Weighted clusters for the spin-1/2 XXZ model in a field on a bond-depleted body-centred cubic lattice, J = (1, 1, 1, 1), Δ = 2, h = 2

Spins 1/2 sit on an infinite body-centred cubic lattice with 1/4 of its bonds removed. Its 3D cell has four sites (A1 to A4), and A3(0,1,0) is A3 shifted by (0,1,0) cells. Each cell's twelve bonds form four symmetry classes:
class 1, J₁ = 1: A1–A3, A1–A3(0,1,0), A2–A4, A2–A4(0,1,0) (making chains)
class 2, J₂ = 1: A1–A2, A1–A2(1,0,0), A3–A4, A3–A4(1,0,0) (making chains)
class 3, J₃ = 1: A1–A4(−1,1,1), A2–A3(−1,0,−1) (making dimers)
class 4, J₄ = 1: A1–A4(0,1,1), A2–A3(0,0,−1) (making dimers)
H = Σ J (SˣᵢSˣⱼ + SʸᵢSʸⱼ + Δ SᶻᵢSᶻⱼ) − h Σ Sᶻᵢ counts each bond once, with Δ = 2, h = 2 and ħ = 1. Bound the ground-state energy per site, e.

Bounds are rounded outwards (lower ones down, upper ones up). Unless stated otherwise, gaps and percentages come from the printed numbers.

Let t₁, t₂, t₃, t₄ be the means of ⟨SˣSˣ + SʸSʸ⟩ over each class, z₁, z₂, z₃, z₄ those of ⟨SᶻSᶻ⟩ over each class and m that of ⟨Sᶻ⟩ over the sites. Then e = t₁ + t₂ + 0.5 t₃ + 0.5 t₄ + 2z₁ + 2z₂ + z₃ + z₄ − 2m. Let each bond take the field (1/3)|J| from each end. One bond splits by its total Sᶻ, with levels −1, 0, 1/6, 5/6. Term by term, e ≥ −3 × 1 = −3.0000.

Any state bounds e from above. These repeat a unit along the given cell vectors, perhaps with commuting or disjoint gates on top, so that interval arithmetic can evaluate them on the infinite lattice.
optimized unit | repeated by | e ≤
eight unentangled spins | (1,0,0) (1,−1,−2) (0,1,0) | −1.5 + 10⁻⁶
eight spins with 24 commuting gates exp(−iθSᶻSᶻ), one a bond, in local axes | (1,0,0) (1,−1,−2) (0,1,0) | −1.5728
one 16-site cluster | (2,0,0) (1,−1,−2) (0,1,0) | −1.5421
one 16-site cluster joined by four 4-site gates | (2,0,0) (1,−1,−2) (0,1,0) | −1.5653

For Anderson's cluster bound, spread one cell's total couplings, 4 for t₁, 4 for t₂, 2 for t₃, 2 for t₄, 8 for z₁, 8 for z₂, 4 for z₃, 4 for z₄ and −8 for m, over the matching terms in a cluster, to make an operator W. Averaged over its symmetry copies, ⟨W⟩ = 4e in the ground state, so e ≥ λ/4 for its lowest eigenvalue λ. The weights can be tuned, and other terms added with weights that cancel over equivalent places, since neither changes that average. These are five of 38 clusters tried with tuned weights, each the best trade-off of bound and simplicity in its size range, except IV, picked as a weaker contrast:
I, A1 with five of its six neighbours and two further sites: A1, A2, A4(−1,1,1), A4(0,1,1), A3, A3(0,1,0), A2(0,0,1), A2(0,1,1)
II, A1 with its six neighbours and three further sites: A1, A2, A2(1,0,0), A4(−1,1,1), A4(0,1,1), A1(1,0,0), A3, A3(0,1,0), A2(0,0,1), A2(0,1,1)
III, a class-4 bond with its ten neighbours: A1, A4(0,1,1), A1(1,0,0), A4(−1,1,1), A2(1,0,0), A3(−1,1,1), A2, A3(0,1,1), A3, A2(0,0,1), A3(0,1,0), A2(0,1,1)
IV, a class-3 bond with six of its ten neighbours and four further sites: A1, A4(−1,1,1), A1(−1,0,0), A4(0,1,1), A2, A3(−1,1,1), A2(1,0,0), A3(−2,1,1), A2(0,0,1), A3(−1,0,0), A2(0,1,1), A3(−1,1,0)
V, a class-4 bond with its ten neighbours and two further sites: A1, A4(0,1,1), A1(1,0,0), A4(−1,1,1), A2(1,0,0), A3(−1,1,1), A2, A3(0,1,1), A3(0,0,−1), A2(0,1,2), A3, A2(0,0,1), A3(0,1,0), A2(0,1,1)

The table has certified lower bounds on e, with the number of free weights in brackets. The gap is from a row's best bound to the best trial state's energy, relative to that energy's magnitude, 1.5728.
cluster | sites | bonds by class | equal weights | tuned weights | added pair terms | added three-site terms | gap | seconds
I | 8 | 4+1+1+3 | −2.0650 | −1.7061 (9) | −1.6627 (13) | −1.6564 (39) | 5.3% | 2
II | 10 | 4+3+2+3 | −1.9008 | −1.6245 (17) | −1.6003 (31) | −1.5878 (107) | 0.95% | 20
III | 12 | 4+6+2+3 | −1.6935 | −1.6023 (10) | −1.5939 (14) | −1.5845 (30) | 0.74% | 9
IV | 12 | 4+6+3+2 | −1.7070 | −1.6730 (10) | −1.6604 (14) | −1.6551 (30) | 5.2% | 8
V | 14 | 4+6+4+5 | −1.6807 | −1.5986 (15) | −1.5915 (27) | not run | 1.2% | 26
On III, tuned weights close 76% of the gap from −1.6935, added pair terms 7.0% and added three-site terms 7.8%. The 10 sites of II beat the 12 of IV by 0.0673.

Number the sites of I from 1 to 8. Each row's terms share its weight evenly.
for | terms | equal weight | mean in a ground state of that W | tuned weight
t₁ | 1–5, 1–6 | 2 | −0.050 | 3.384
t₁ | 4–7, 4–8 | 2 | −0.198 | 0.616
t₂ | 1–2 | 4 | −0.323 | 4
t₃ | 1–3 | 2 | −0.117 | 2
t₄ | 1–4 | 2/3 | −0.032 | 1.492
t₄ | 5–7, 6–8 | 4/3 | −0.188 | 0.508
z₁ | 1–5, 1–6 | 4 | −0.167 | 5.869
z₁ | 4–7, 4–8 | 4 | −0.213 | 2.131
z₂ | 1–2 | 8 | −0.238 | 8
z₃ | 1–3 | 4 | −0.185 | 4
z₄ | 1–4 | 4/3 | −0.149 | 6.077
z₄ | 5–7, 6–8 | 8/3 | −0.225 | −2.077
m | 1 | −1 | −0.354 | −4.157
m | 2 | −1 | 0.376 | −3.181
m | 3 | −1 | 0.484 | −0.351
m | 4 | −1 | 0.406 | −0.295
m | 5, 6 | −2 | 0.456 | −0.015
m | 7, 8 | −2 | −0.411 | −0.001
Equal weights let m be −0.411 on site 7 but 0.484 on the equivalent site 3. Tuning gives these two terms the weights −0.00050 and −0.35, and both means become 0.014 in a mixture of the tuned W's lowest states. For total Sᶻ = −4, −3, −2, −1, 0, W's lowest levels are 10.0000, −6.7530, −6.8243, −6.8243, −6.4373, and no other sector goes below the least of them. With these rounded weights, interval Cholesky factorization proves W ≥ −6.8244, so e ≥ −1.7061.

That optimum still tells apart operators that the lattice makes equivalent. Added terms equalize the sets (a) and (b) in turn, each the best of up to four tried, using two of the four further free weights.
set | added terms | mean just before its turn | weight
(a) | Sᶻ₁Sᶻ₇, Sᶻ₁Sᶻ₈ | 0.172 | −4.47
(a) | Sᶻ₄Sᶻ₅, Sᶻ₄Sᶻ₆ | 0.230 | 4.47
(b) | SˣSˣ + SʸSʸ on 1–7, 1–8 | 0.034 | −0.34
(b) | SˣSˣ + SʸSʸ on 4–5, 4–6 | 0.052 | 0.34
The 18 earlier weights are now 3.95, 0.05, 4, 2, 1.57, 0.43, 9.22, −1.22, 8, 4, 6.65, −2.65, −4.21, −2.64, −0.61, −0.21, −0.41, 0.08. With this rounding, W ≥ −6.6531, so e ≥ −1.6633, a gain of 0.0428. With unrounded weights, the two steps bring 98% and 2% of the gain. The table's −1.6627 comes from a separate certificate, with all 13 free weights tuned to seven decimals.

The best lower bound is the table's entry for III with added three-site terms, whose certificate isn't printed. So −1.5845 ≤ e ≤ −1.5728, which is 0.0728 to 0.0845 below the unentangled state's −1.5. Diagonalizing 16 sites with periods (1,1,0) (1,−1,0) (1,−1,−2) gives an uncertified −1.5788.
uncertified mean | optimum of cluster III | best trial state | difference × coefficient in e
t₁ | −0.0643 | −0.0472 | 0.0171
t₂ | −0.0635 | −0.0472 | 0.0163
t₃ | −0.0640 | −0.0472 | 0.0084
t₄ | −0.0640 | −0.0472 | 0.0084
z₁ | −0.2318 | −0.2385 | −0.0134
z₂ | −0.2321 | −0.2385 | −0.0128
z₃ | −0.2319 | −0.2385 | −0.0066
z₄ | −0.2313 | −0.2385 | −0.0072
m | 0.0009 | 0.0000 | 0.0018
The last column adds up to 0.0120, which differs from cluster III's gap of 0.0117 as its optimum's means are only approximate.

Retuning cluster III, without added terms, at other values of h gives these bounds, beside some of its uncertified means:
h | e ≥ | m
0.5 | −1.5941 | 0.002
1 | −1.5955 | 0.004
1.5 | −1.5981 | 0.01
2.5 | −1.6084 | 0.01
3 | −1.6173 | 0.02
4 | −1.6458 | 0.04
Used as a trial state at another h, the original ground state has energy e + (−m)(h − 2), which can't be below that row's bound. Since e ≤ −1.5728, h = 4 gives m ≤ (−1.6458 + 1.5728)/(−2) ≤ 0.037 and h = 0.5 gives m ≥ (−1.5941 + 1.5728)/1.5 ≥ −0.015.